Ground-state bootstrap of a loop of three Josephson junctions

Superconducting islands 1 and 2 and the ground, 0, are joined by the junctions 1–0, 1–2 (flux phase π/2) and 2–0. A junction of the default area, 1, has capacitance C and Josephson energy 10, in units of e²/2C. H = 4nᵀc⁻¹n + V, where c is the capacitance matrix in units of C, nⱼ = −i ∂/∂φⱼ counts Cooper pairs, with no cut-off, and
  V = −10 cos φ₁ − 10 cos φ₂ + 10 sin(φ₁ − φ₂).
Bound the ground energy E₀ on both sides.

Bounds, including derived ones, are rounded outwards (lower ones down, upper ones up). Gaps and growth factors come from the printed numbers.

Here c = [2, −1; −1, 2], so the charging energy is (8n₁² + 8n₁n₂ + 8n₂²)/3. The ground state is invariant under (φ₁, φ₂) → (−φ₂, −φ₁). For an angle θ, write i[H, θ] = 2κm with [θ, m] = i, and V′ = i[m, V]. The stationarity of m sin tθ is the recursion 2κt⟨m cos tθ m⟩ = ⟨V′ sin tθ⟩ − ½κt³⟨cos tθ⟩. For instance, at t = 1:
  θ = φ₁: κ = 8/3, m = n₁ + 0.5n₂, V′ = 10 sin φ₁ + 5 sin φ₂ + 5 cos(φ₁ − φ₂)
    ⟨m cos θ m⟩ = (30 − 8⟨cos φ₁⟩ + 15⟨sin φ₂⟩ − 30⟨cos 2φ₁⟩ − 15⟨cos(φ₁ + φ₂)⟩ + 15⟨cos(φ₁ − φ₂)⟩ + 15⟨sin(2φ₁ − φ₂)⟩)/32
  θ = φ₁ − φ₂: κ = 8/3, m = 0.5n₁ − 0.5n₂, V′ = 5 sin φ₁ − 5 sin φ₂ + 10 cos(φ₁ − φ₂)
    ⟨m cos θ m⟩ = (15⟨cos φ₁⟩ + 15⟨cos φ₂⟩ − 8⟨cos(φ₁ − φ₂)⟩ − 15⟨cos(2φ₁ − φ₂)⟩ − 15⟨cos(φ₁ − 2φ₂)⟩ + 30⟨sin(2φ₁ − 2φ₂)⟩)/32

For a real periodic F, H is the local energy ε = (H exp F)/exp F plus a positive form in the operators ∂ⱼ − ∂ⱼF. Take
  F = cos φ₁ + cos φ₂ − sin(φ₁ − φ₂)
  ∂₁F = −sin φ₁ − cos(φ₁ − φ₂)
  ∂₂F = −sin φ₂ + cos(φ₁ − φ₂)
  ε = (−12 − 22 cos φ₁ + 4 sin φ₁ − 22 cos φ₂ − 4 sin φ₂ + 4 cos 2φ₁ + 4 cos(φ₁ + φ₂) − 4 cos(φ₁ − φ₂) + 22 sin(φ₁ − φ₂) + 4 cos 2φ₂ − 4 sin(2φ₁ − φ₂) − 4 sin(φ₁ − 2φ₂) − 4 cos(2φ₁ − 2φ₂))/3
A sum of squares proves ε ≥ −19.1, so E₀ ≥ −19.1. With more harmonics,
  F = 1.27 cos φ₁ + 0.04 sin φ₁ + 1.35 cos φ₂ − 0.07 cos 2φ₁ − 1.35 sin(φ₁ − φ₂) − 0.07 cos 2φ₂ + 0.03 sin(φ₁ − 2φ₂) + 0.07 cos(2φ₁ − 2φ₂)
  ε = (−53210 − 46044 cos φ₁ + 19165 sin φ₁ − 42465 cos φ₂ − 17145 sin φ₂ + 10709 cos 2φ₁ + 1016 sin 2φ₁ + 17145 cos(φ₁ + φ₂) + 540 sin(φ₁ + φ₂) − 17145 cos(φ₁ − φ₂) + 42465 sin(φ₁ − φ₂) + 12821 cos 2φ₂ − 3556 cos 3φ₁ − 112 sin 3φ₁ − 1890 cos(2φ₁ + φ₂) + 540 cos(2φ₁ − φ₂) − 17145 sin(2φ₁ − φ₂) − 1778 cos(φ₁ + 2φ₂) − 56 sin(φ₁ + 2φ₂) − 16313 sin(φ₁ − 2φ₂) − 3780 cos 3φ₂ + 196 cos 4φ₁ + 1890 sin(3φ₁ − φ₂) + 196 cos(2φ₁ + 2φ₂) − 12821 cos(2φ₁ − 2φ₂) + 3105 sin(φ₁ − 3φ₂) + 196 cos 4φ₂ + 1778 cos(3φ₁ − 2φ₂) + 56 sin(3φ₁ − 2φ₂) + 3105 cos(2φ₁ − 3φ₂) − 126 sin(φ₁ − 4φ₂) − 196 cos(4φ₁ − 2φ₂) − 3780 sin(3φ₁ − 3φ₂) − 223 cos(2φ₁ − 4φ₂) + 126 sin(3φ₁ − 4φ₂) + 196 cos(4φ₁ − 4φ₂))/7500
Now ε ≥ −18.36, so E₀ ≥ −18.36.

At level L, an operator O combines products of up to L of V's exponentials, and of up to L − 1 with one nⱼ. Every state has ⟨O†O⟩ ≥ 0, and the ground state is stationary and has ⟨O†[H, O]⟩ ≥ 0 too. The least and greatest ⟨H⟩ that they allow bound E₀, by exactly checked semidefinite duals. The gap is from the lower bound to the best trial energy, relative to the zero-point energy, E₀ − min V ≈ 7.96.

L | operators | lower, from ⟨O†O⟩ alone | lower | upper | gap | seconds
1 | 9 | −18.55 | −18.48 | none | 0.058 | 0.08
2 | 33 | −18.033 | −18.0212 | −16.97 | 3.5×10⁻⁴ | 0.4
3 | 75 | −18.0195 | −18.018453 | −17.999 | 6.3×10⁻⁶ | 5

Trial states give E₀ ≤ −16.90 (a product state) and E₀ ≤ −18.018403 (all |nⱼ| ≤ 15). With constraints left out at level 2:

restriction | lower | distance from the best trial energy grows by
no exponential multiplies an nⱼ | −18.089 | ×25
only multiples of one term's angle | −18.0232 | ×1.7
⟨O†[H, O]⟩ ≥ 0 only at level 1, stationarity kept | −18.032 | ×4.9
no product of two exponentials | −18.049 | ×11
no new operator uses φ₁ or φ₂ | −18.23 | ×76

The constraints bound other means too. The last two columns are uncertified.

mean of | certified at level 2, with ⟨H⟩ ≤ the trial energy | an optimum of ⟨O†O⟩ ≥ 0 at level 1 | product state
cos φ₁ | [0.72677, 0.72721] | 0.73 | 0.75
sin(φ₁ − φ₂) | [−0.72727, −0.72670] | −0.73 | −0.61
n₁² | [0.9465, 0.9495] | 0.82 | 0.80
n₁n₂ | [−0.4754, −0.4729] | −0.41 | 0 within 10⁻⁴
cos(φ₁ − φ₂) | [0.41728, 0.41774] | 0.42 | 0.40

O = −0.9 cos φ₁ − sin φ₁ + 0.9 cos φ₂ − sin φ₂ has zero mean, ⟨O[H, O]⟩ ≤ 10.28 and ⟨O²⟩ ≥ 1.312, so E₁ − E₀ ≤ 7.836 (diagonalization gives 7.500). With a flux phase of 0 on junction 1–2 instead, level 2 and a trial state put E₀ in [−21.4051, −21.4017], lower by at least 3.38. With a flux phase of π on junction 1–2 instead, level 2 and a trial state put E₀ in [−9.505, −9.482], higher by at least 8.51. The harmonic approximation min V + ½Σω, with min V ≈ −25.981 and ω ≈ 8.32, 8.32, gives −17.661, which is provably too high.